Casimir bounds for V₆Cr₂ as a triangular trapezohedron

Sites 1…6 are V⁴⁺ (s = 1/2); sites 7, 8 are Cr³⁺ (s = 3/2). H = Σ J Sᵢ·Sⱼ over 12 bonds (model values, cm⁻¹):
J = 200 on 1–2, 1–6, 2–3, 3–4, 4–5, 5–6
J = 30 on 1–7, 2–8, 3–7, 4–8, 5–7, 6–8
Bound E₀, the lowest of its 1024 energies, by splitting H into solvable pieces.

Bounds are rounded outwards (lower ones down, upper ones up). Gaps, the slack and its shares come from the printed numbers.

If H is a sum of pieces, E₀ is at least the sum of their lowest eigenvalues. S(A) sums the spins on the sites A, so S(A)² = Σ s(s+1) + 2Σ Sᵢ·Sⱼ. Two such spins of sizes a and b, coupled to c (written a ⊗ b → c), have S(A)·S(B) = [c(c+1) − a(a+1) − b(b+1)]/2. Images are under the 12 symmetries generated by (2 6)(3 5) and (1 2 3 4 5 6)(7 8).

Minimizing each bond, E₀ ≥ −6×200×(1/2)×(1/2 + 1) − 6×30×(1/2)×(3/2 + 1) = −1125. That would need S₁·S(2,6,7) = −2×0.75 − 1.25 = −2.75, below its minimum −1.75.

A star is a site with some of its neighbours. A linear program shares the couplings among stars:
  30 S₁·S(2,6,7) ≥ −30×(1/2)×(5/2 + 1) = −52.5; likewise S₂·S(1,3,8), S₃·S(2,4,7), S₄·S(3,5,8), S₅·S(4,6,7) and S₆·S(1,5,8)
  70 S₁·S(2,6) ≥ −70×(1/2)×(1 + 1) = −70; likewise S₂·S(1,3), S₃·S(2,4), S₄·S(3,5), S₅·S(4,6) and S₆·S(1,5)
Pairs in several pieces get their full J: 2×70 + 2×30 = 200 on 1–2 (and pairs equivalent by symmetry). So E₀ ≥ −6×52.5 − 6×70 = −735. Bicliques such as S(1,3)·S(2,7) gain nothing.

Any state's mean energy bounds E₀ from above. A collinear state with 2, 4, 6, 7 down satisfies every bond and gives −6×50 − 6×22.5 = −435. In a coupled state Sᵢ acts as gᵢS(A) (projection theorem), with g = 1 at first. Joining A to B adds the energy K times the product S(A)·S(B), where K = Σ J gᵢgⱼ over the bonds between them:
  Align S(1,5,8) to 5/2: g = 1/5 for s = 1/2 and 3/5 for s = 3/2.
  Align S(2,4,7) to 5/2: g = 1/5 for s = 1/2 and 3/5 for s = 3/2.
  S(1,5,8) with S₆, 5/2 ⊗ 1/2 → 2: product (6 − 8.75 − 0.75)/2 = −1.75, K = 2×200×(1/5) + 30×(3/5) = 98, energy −171.5; g scales by (8.75 − 1.75)/6 = 7/6 and −1/6.
  S(1,5,6,8) with S(2,4,7), 2 ⊗ 5/2 → 1/2: product (0.75 − 6 − 8.75)/2 = −7, K = 2×200×(1/5)×(7/30) + 2×30×(7/30)×(3/5) + 2×30×(1/5)×(7/10) = 532/15, energy −3724/15; g scales by (6 − 7)/0.75 = −4/3 and 7/3.
  S(1,2,4…8) with S₃, 1/2 ⊗ 1/2 → 0: product (0 − 0.75 − 0.75)/2 = −0.75, K = 2×200×(7/15) + 30×(7/5) = 686/3, energy −171.5.
So E₀ ≤ −2×171.5 − 3724/15 = −8869/15, with S = 0.

method | certified E₀ | relative gap to −646.95
12 bonds | ≥ −1125.00 | 74%
+ 32 stars | ≥ −735.00 | 14%
+ 6 bicliques | ≥ −735.00 | 14%
+ mixtures of S(A)², S(B)², S(A)·S(B) (<0.1 s) | ≥ −735.00 | 14%
SDP, ⟨O†O⟩ ≥ 0 for O linear in the spins (6 moments, <0.1 s) | ≥ −1201.87 | 86%
SDP, O quadratic (41 moments, <0.1 s) | ≥ −648.77 | 0.28%
collinear | ≤ −435.00 | 33%
coupled | ≤ −591.26 | 8.6%
diagonalization (blocks ≤ 55, <0.1 s) | −646.96 to −646.95 | 0

Uncertified ⟨Sᵢ·Sⱼ⟩, averaged over images, in the ground state (coupled state in brackets): −0.42 (−0.34) on 1–2, −0.76 (−1.00) on 1–7. The last split's slack, −646.95 + 735 = 88.05, divides among its pieces by how far their means in that state (from unrounded correlations) exceed their minima:
piece | mean | minimum | share with images
70 S₁·S(2,6) | −59.45 | −70 | 72%
30 S₁·S(2,6,7) | −48.4 | −52.5 | 28%

Diagonalization finds S = 0 for the ground state. It puts other total spins, led by 1, above −637.97, so at least 8.98 cm⁻¹ higher.